Two unequal rooms joined by two doors

The hard box 0 < x < 17, 0 < y < 11 has a thin hard wall at x = 11, open for 1 < y < 3 and 5 < y < 7. Bound the lowest levels of the continuum −∇².

Bounds, including those on the lowest level's shift, are rounded outwards (lower ones down, upper ones up). Gaps, percentages and the shift come from the printed numbers.

Without the wall, the first levels are 410π²/34969 = 0.1157 and 773π²/34969 = 0.2182. With the doors shut, the first is 2π²/121 = 0.16313396. At energy E, the mode sin qy with q = mπ/11 has κ = √(q² − E), and with unit value at the wall and zero at both ends, its slope drops there by D = κ(coth 11κ + coth 6κ).

Weinstein's method lowers the levels by relaxing ψ = 0 on the wall to the single condition ∫gψ dy = 0. Take g = 1 on (0, 0.75), 4 on (0.75, 1), 7 on (3, 3.25), 4 on (3.25, 4.75), 10 on (4.75, 5), 12 on (7, 7.25) and 2 on (7.25, 11), so that G = ∫g sin qy dy = [1 + 3 cos(3q/4) − 4 cos(q) + 7 cos(3q) − 3 cos(13q/4) + 6 cos(19q/4) − 10 cos(5q) + 12 cos(7q) − 10 cos(29q/4) − 2 cos(11q)]/q. At E = 0.159:

m | κ | D | G | G²/D ≤
1 | 0.278268i | −3.4706 | 15.8943 | −72.79
2 | 0.4090 | 0.8242 | −0.178 | 0.04
3 | 0.7584 | 1.517 | 2.103 | 2.92
4 | 1.0705 | 2.141 | −6.0634 | 17.18
5 | 1.371 | 2.742 | −2.948 | 3.17
6 | 1.6666 | 3.333 | 3.566 | 3.82
7 | 1.959 | 3.918 | 8.149 | 16.95
8 | 2.2497 | 4.499 | −1.811 | 0.73
9 | 2.5393 | 5.079 | 0.725 | 0.11
10 | 2.828 | 5.656 | 4.226 | 3.16

The later terms add at most 14.95, for a total of at most −9.76. A negative total means that the constraint removes the one level below E, so λ₁ ≥ 0.159. From above, let ψ solve −∇²ψ = Eψ in each room. Across the doors it is piecewise linear, with 0 at the ends and 3 at 1.5, 3 at 2, 3 at 2.5, 6 at 5.5, 6 at 6 and 5 at 6.5. Its transform is F = [−6 sin(q) + 6 sin(3q/2) + 6 sin(5q/2) − 6 sin(3q) − 12 sin(5q) + 12 sin(11q/2) + 2 sin(6q) + 8 sin(13q/2) − 10 sin(7q)]/q². At E = 0.161:

m | κ | D | F | F²D ≤
1 | 0.28183864i | −6.8432 | 10.7663 | −793.2
2 | 0.40653 | 0.8194 | 1.774 | 2.6
3 | 0.7570 | 1.514 | −3.132 | 14.9
4 | 1.0696 | 2.139 | 6.750 | 97.5
5 | 1.3705 | 2.741 | 6.405 | 112.5
6 | 1.666 | 3.332 | −5.377 | 96.4
7 | 1.9585 | 3.917 | −5.464 | 117.0
8 | 2.2493 | 4.499 | 1.702 | 13.1
9 | 2.539 | 5.078 | −0.340 | 0.6
10 | 2.8277 | 5.655 | −3.967 | 89.0

The later terms add at most 114.1, for a total of at most −135.5. This has the sign of ∫|∇ψ|² − Eψ², so λ₁ ≤ 0.161. With several functions of each kind the sums become matrices, whose negative eigenvalues count the levels. The first row below starts afresh, with a constant g on each piece of wall and a single hat function in each door, and later rows subdivide these, most finely near the wall's tips.

functions g, ψ | λ₁ | λ₂ | λ₃ | λ₄ | λ₁'s gap/shift | time
3, 2 | 0.1578 to 0.1611 | 0.318 to 0.342 | 0.3959 to 0.4012 | 0.4032 to 0.4064 | 110% | 80 ms
13, 10 | 0.15989 to 0.16033 | 0.3331 to 0.3362 | 0.3988 to 0.3997 | 0.4053 to 0.4058 | 15% | 0.1 s
24, 18 | 0.16006 to 0.16017 | 0.3343 to 0.3351 | 0.3991 to 0.3994 | 0.4055 to 0.4057 | 3.7% | 0.3 s
48, 38 | 0.160111 to 0.160122 | 0.3346 to 0.3348 | 0.3992 to 0.3993 | 0.4056 to 0.4057 | 0.37% | 0.6 s

The shift of λ₁ from the shut room is 0.003011 to 0.003023, and the table divides by the first. That is 6.3% of what removing the wall would give, with 36% of it open.